¹³⁶Sn in the f7/2–p3/2–p1/2–h9/2–f5/2 shell model with pairing and quadrupole forces, spin 6

¹³⁶Sn is modelled as four neutrons outside an inert ¹³²Sn core, in the finite basis of the orbits 1f7/2, 2p3/2, 2p1/2, 0h9/2 and 1f5/2 at ε = 0, 0.9, 1.4, 1.6 and 2 MeV. They interact only through pairing of time-reversed states, with G = 0.15 MeV (so that a J = 0 pair in one orbit gains (j + ½)G), and the force −0.01 MeV·(r₁r₂/b²)² P₂(cos θ₁₂) between distinct nucleons, for oscillator orbitals of length b. Bound E, the lowest of the 305 levels with spin I = 6.

Bounds are rounded outwards (lower ones down, upper ones up). Gaps come from the printed numbers, and each set of other percentages is rounded to sum to 100%, counting any unlisted rest.

Some diagonal elements of the interaction V, in MeV:
f7/2–f7/2, J = 0, 2, 4, 6: −0.70, −0.05, 0.03, 0.03
f7/2–p3/2, J = 2…5: −0.06, 0.03, 0.01, 0.06
f7/2–p1/2, J = 3, 4: 0, 0
p3/2–p3/2, J = 0, 2: −0.38, 0.05
p3/2–p1/2, J = 1, 2: 0.08, 0.02
p1/2–p1/2, J = 0: −0.15
Between J = 0 pairs in f7/2, p3/2, p1/2, h9/2, f5/2, V ≈ [−0.70, −0.56, −0.30, −0.68, −0.53; −0.56, −0.38, −0.33, −0.47, −0.39; −0.30, −0.33, −0.15, −0.34, −0.38; −0.68, −0.47, −0.34, −0.85, −0.66; −0.53, −0.39, −0.38, −0.66, −0.55].

Average over all determinants of (f7/2)⁴. Pair counts times means of the unrounded V are 6·(−0.007) for f7/2–f7/2. With Σε = 0, this centroid, taken without regard to spin, is −0.04.

H is the sum over 6 pairs of V + (ε₁ + ε₂)/3, whose lowest eigenvalues are at least −1.853 (J = 0), −0.070 (J = 2), −0.003 (J = 4) and 0.030 (J = 6). So E ≥ 6·(−1.853) ≥ −11.12. By Yang's bound one pair state holds at most 4·28/(2·30) = 28/15 pairs, so filling the multiplets gives E ≥ (28/15)·(−1.853) + (62/15)·(−0.070) ≥ −3.75.

Minimizing ⟨H⟩ over two-body density matrices that obey necessary conditions gives a lower bound. Coupled to good angular momentum, the matrix has 241 entries, with ⟨I²⟩ = 42 (which fixes the spin only on average). D, Q and G require ⟨O†O⟩ ≥ 0 for O = aa, a†a† and a†a, and T1 and T2 require ⟨O†O + OO†⟩ ≥ 0 for a†a†a† and a†a†a, in blocks labelled by the rank of O. Where a row's optimum clearly violates a block not yet imposed, one is named.
conditions | blocks, largest size | E ≥ | gap | violated eigenvalue | time
D | 9, 11 | −5.64 | 202% | G(1): −0.29 | 50 ms
DQ | 18, 11 | −5.64 | 202% | G(1): −0.29 | 80 ms
DG | 19, 20 | −1.51 | 37% | T2(3/2): −0.13 | 0.2 s
DQG | 28, 20 | −1.51 | 37% | T2(3/2): −0.13 | 0.2 s
+T1 | 40, 65 | −1.51 | 37% | T2(3/2): −0.13 | 2 s
+T2 | 53, 204 | −1.08 | 20% | – | 51 s
From above, diagonalization (995 states, 30 ms) gives −0.58. So −1.08 ≤ E ≤ −0.58 MeV, with the lower bound from the +T2 row, whose own certificate isn't printed. Gaps to that upper bound are shares of 2.50 MeV, the depth of V's lowest eigenvalue.

In the trial state, the DQG certificate's squares make up its gap of 0.93 MeV (G 80%, D 20%). Of its 10 G blocks, these matter most. Listed, from unrounded values, are the lowest eigenvalue at the DQ optimum, the MeV lost if the block is dropped, its squares' value in the trial state, and the main transitions in its leading square.
block | eigenvalue | loss | value | transitions
(3) | −0.29 | 0.51 | 0.34 | 58% h9/2→h9/2, 27% f7/2→f7/2, 6% p3/2→f7/2
(1) | −0.29 | 0.092 | 0.07 | 78% f5/2→f5/2, 11% p3/2→p3/2, 7% h9/2→h9/2
(2) | −0.26 | 0.062 | 0.13 | 91% h9/2→f7/2, 6% f7/2→h9/2
(5) | −0.22 | 0.021 | 0.15 | 57% f7/2→f7/2, 19% p3/2→f7/2, 13% h9/2→h9/2
(4) | −0.22 | 0.0064 | 0.04 | 53% h9/2→f7/2, 20% h9/2→p3/2, 12% f5/2→f7/2

The orbits' occupations (uncertified), and the number of pairs in the fullest J = 0 state:
optimum | f7/2 | p3/2 | p1/2 | h9/2 | f5/2 | pairs
DQ | 1.74 | 0.58 | 0.23 | 1.11 | 0.34 | 3.75
DQG | 3.01 | 0.35 | 0.08 | 0.42 | 0.15 | 1.40
+T1 | 3.01 | 0.35 | 0.08 | 0.42 | 0.15 | 1.40
+T2 | 2.90 | 0.33 | 0.07 | 0.58 | 0.12 | 1.36
diagonalization | 3.64 | 0.15 | 0.03 | 0.12 | 0.05 | 0.58

With ⟨H⟩ ≤ −0.58 added, the last rung proves that the lowest state has, on average, 1.76 to 3.95 nucleons in f7/2, 0.00 to 1.19 in p3/2, 0.00 to 0.59 in p1/2, 0.00 to 1.35 in h9/2 and 0.00 to 0.72 in f5/2.